Entropy of a five-state model with exclusions on the square lattice

Each site of the infinite square lattice is in one of the states a, b, c, d, e. Nearest neighbours may not form the pairs be, ce, de or ee, in either order. All allowed configurations have weight 1. Bound κ = lim Z^(1/N), where Z sums these weights on a rectangle of N sites with free boundaries. The entropy per site is ln κ.

Bounds are rounded outwards (lower ones down, upper ones up), and the gaps between them come from the printed numbers.

Let λₙ and μₙ be the growth factors of Z per row on an open strip and on a cylinder, with rows of n sites. Building Z column by column instead uses a matrix S that is symmetric, because the weights are mirror symmetric. Rayleigh's principle for S, with half of a strip as trial vector, gives κ^(n−m) ≥ λₙ/λₘ for odd m < n, and tr Sⁿ gives κⁿ ≤ μₙ for even n (Calkin–Wilf).

Each growth factor is the top eigenvalue of a transfer matrix T. Rows equivalent under spatial symmetry, exchanging c with d or exchanging b with c form one class, as do those joined by a slash, which continue alike. Entry (i, j) sums the weights of all rows of class j that can follow one of class i. Rows that are forbidden, or that nothing can follow, are left out.

Strip of 1, on a, b, e: T = [1 3 1; 1 3 0; 1 0 0] has the characteristic factor x³ − 4x² − x + 3, so λ₁ ≈ 4.0644.
Strip of 2, on aa, ab, ae, bb/bc: T = [1 6 2 9; 1 6 1 9; 1 3 1 0; 1 6 0 9] has the characteristic factor x³ − 17x² + 11x + 48, so λ₂ ≈ 16.134. Closing it changes nothing, so μ₂ = λ₂.
Strip of 3, on aaa, aab, aae, aba, abb/abc, aea, bab/bac, bae, bbb/bbc/bcb/bcd, eae: T = [1 6 2 3 18 1 9 6 27 1; 1 6 1 3 18 1 9 3 27 0; 1 3 1 3 9 1 0 0 0 0; 1 6 2 3 18 0 9 6 27 1; 1 6 1 3 18 0 9 3 27 0; 1 6 2 0 0 0 9 6 0 1; 1 6 0 3 18 1 9 0 27 0; 1 3 0 3 9 1 0 0 0 0; 1 6 0 3 18 0 9 0 27 0; 1 0 0 3 0 1 0 0 0 0] maps (242, 238, 61, 241, 237, 66, 234, 60, 233, 16) to (15620, 15363, 3939, 15554, 15297, 4274, 15122, 3878, 15056, 1031), so 1031/16 ≤ λ₃ ≤ 4274/66. Numerically, λ₃ ≈ 64.587.
Cylinder of 3, on aaa, aab, aae, abb/abc, bbb/bbc/bcd: T = [1 9 3 27 27; 1 9 2 27 27; 1 6 2 9 0; 1 9 1 27 27; 1 9 0 27 27] has the characteristic factor x³ − 66x² + 104x + 768, so μ₃ ≈ 64.194.
Strip of 4, on aaaa, aaab, aaae, aaba, aabb/aabc, aaea, abab/abac, abae, abba/abca, abbb/abbc/abcb/abcc/abcd, aeab, aeae, baab/baac, baae, babb/babc/bacb/bacc/bacd, bbae/bcae, bbbb/bbbc/bbcb/bbcc/bbcd/bcbc/bcbd/bccb/bccd/bcdb, eaae: T = [1 6 2 6 18 2 18 6 9 54 6 2 9 6 54 18 81 1; 1 6 1 6 18 2 18 3 9 54 6 1 9 3 54 9 81 0; 1 3 1 6 9 2 9 3 9 27 3 1 0 0 0 0 0 0; 1 6 2 6 18 1 18 6 9 54 3 1 9 6 54 18 81 1; 1 6 1 6 18 1 18 3 9 54 3 0 9 3 54 9 81 0; 1 6 2 3 9 1 9 3 0 0 3 1 9 6 27 9 0 1; 1 6 1 6 18 1 18 3 9 54 3 1 9 3 54 9 81 0; 1 3 1 6 9 1 9 3 9 27 3 1 0 0 0 0 0 0; 1 6 2 6 18 0 18 6 9 54 0 0 9 6 54 18 81 1; 1 6 1 6 18 0 18 3 9 54 0 0 9 3 54 9 81 0; 1 6 1 3 9 1 9 3 0 0 3 1 9 3 27 9 0 0; 1 3 1 3 0 1 9 3 0 0 3 1 0 0 0 0 0 0; 1 6 0 6 18 2 18 0 9 54 6 0 9 0 54 0 81 0; 1 3 0 6 9 2 9 0 9 27 3 0 0 0 0 0 0 0; 1 6 0 6 18 1 18 0 9 54 3 0 9 0 54 0 81 0; 1 3 0 6 9 1 9 0 9 27 3 0 0 0 0 0 0 0; 1 6 0 6 18 0 18 0 9 54 0 0 9 0 54 0 81 0; 1 0 0 6 0 2 0 0 9 0 0 0 0 0 0 0 0 0] maps (158, 155, 40, 157, 155, 42, 155, 40, 157, 154, 41, 11, 153, 39, 152, 39, 152, 10) to (40854, 40205, 10304, 40678, 40029, 10801, 40040, 10262, 40502, 39864, 10634, 2825, 39566, 10133, 39401, 10091, 39236, 2597), so 10262/40 ≤ λ₄ ≤ 10133/39. Numerically, λ₄ ≈ 258.60.
Cylinder of 4, on aaaa, aaab, aaae, aabb/aabc, abab/abac, abae, abbb/abbc/abcb/abcd, aeae, bbbb/bbbc/bbcc/bbcd/bcbc/bcbd: T = [1 12 4 36 18 12 108 2 81; 1 12 3 36 18 9 108 1 81; 1 9 3 18 9 6 27 1 0; 1 12 2 36 18 6 108 0 81; 1 12 2 36 18 6 108 1 81; 1 9 2 18 9 6 27 1 0; 1 12 1 36 18 3 108 0 81; 1 6 2 0 9 6 0 1 0; 1 12 0 36 18 0 108 0 81] maps (86, 86, 22, 85, 85, 22, 85, 6, 85) to (22137, 22043, 5654, 21949, 21955, 5632, 21861, 1549, 21773), so 5632/22 ≤ μ₄ ≤ 21955/85. Numerically, μ₄ ≈ 257.04.

Each eigenvalue lies between a Rayleigh quotient and the largest ratio (Tv)ᵢ/vᵢ of a positive vector (Collatz–Wielandt), and what follows uses those enclosures unrounded, or the exact values. The table takes the best m, and gives the least gap so far in ln κ over the entropy, Δ ≈ 1.39 per site. The time at n = 5 includes finding μ₅.
n | m | κ ≥ | κ ≤ | gap/Δ | time
2 | 1 | 3.9695 | 4.0167 | 0.85% | <0.01 s
3 | 1 | 3.9863 | – | 0.55% | <0.01 s
4 | 3 | 4.00391 | 4.00407 | 0.0029% | 0.02 s
5 | 3 | 4.003976 | – | 0.0017% | 0.08 s
6 | 5 | 4.00404130 | 4.00404192 | 1.1×10⁻⁵% | 0.6 s
7 | 5 | 4.00404156 | – | 6.5×10⁻⁶% | 0.5 s
8 | 7 | 4.0040418528 | 4.0040418557 | 5.2×10⁻⁸% | 16 s

Parity matters here: μ₃^(1/3) = 4.004028 is below κ.

Altogether 1.38730431414 ≤ ln κ ≤ 1.38730431487. With activities exp(∓0.0001) for state a, μ₈ gives κ ≤ 4.0039406319 and κ ≤ 4.0041430898. By convexity, with κ ≥ 4.0040418528, its share ρ of the sites obeys 0.252800 ≤ ρ ≤ 0.252834.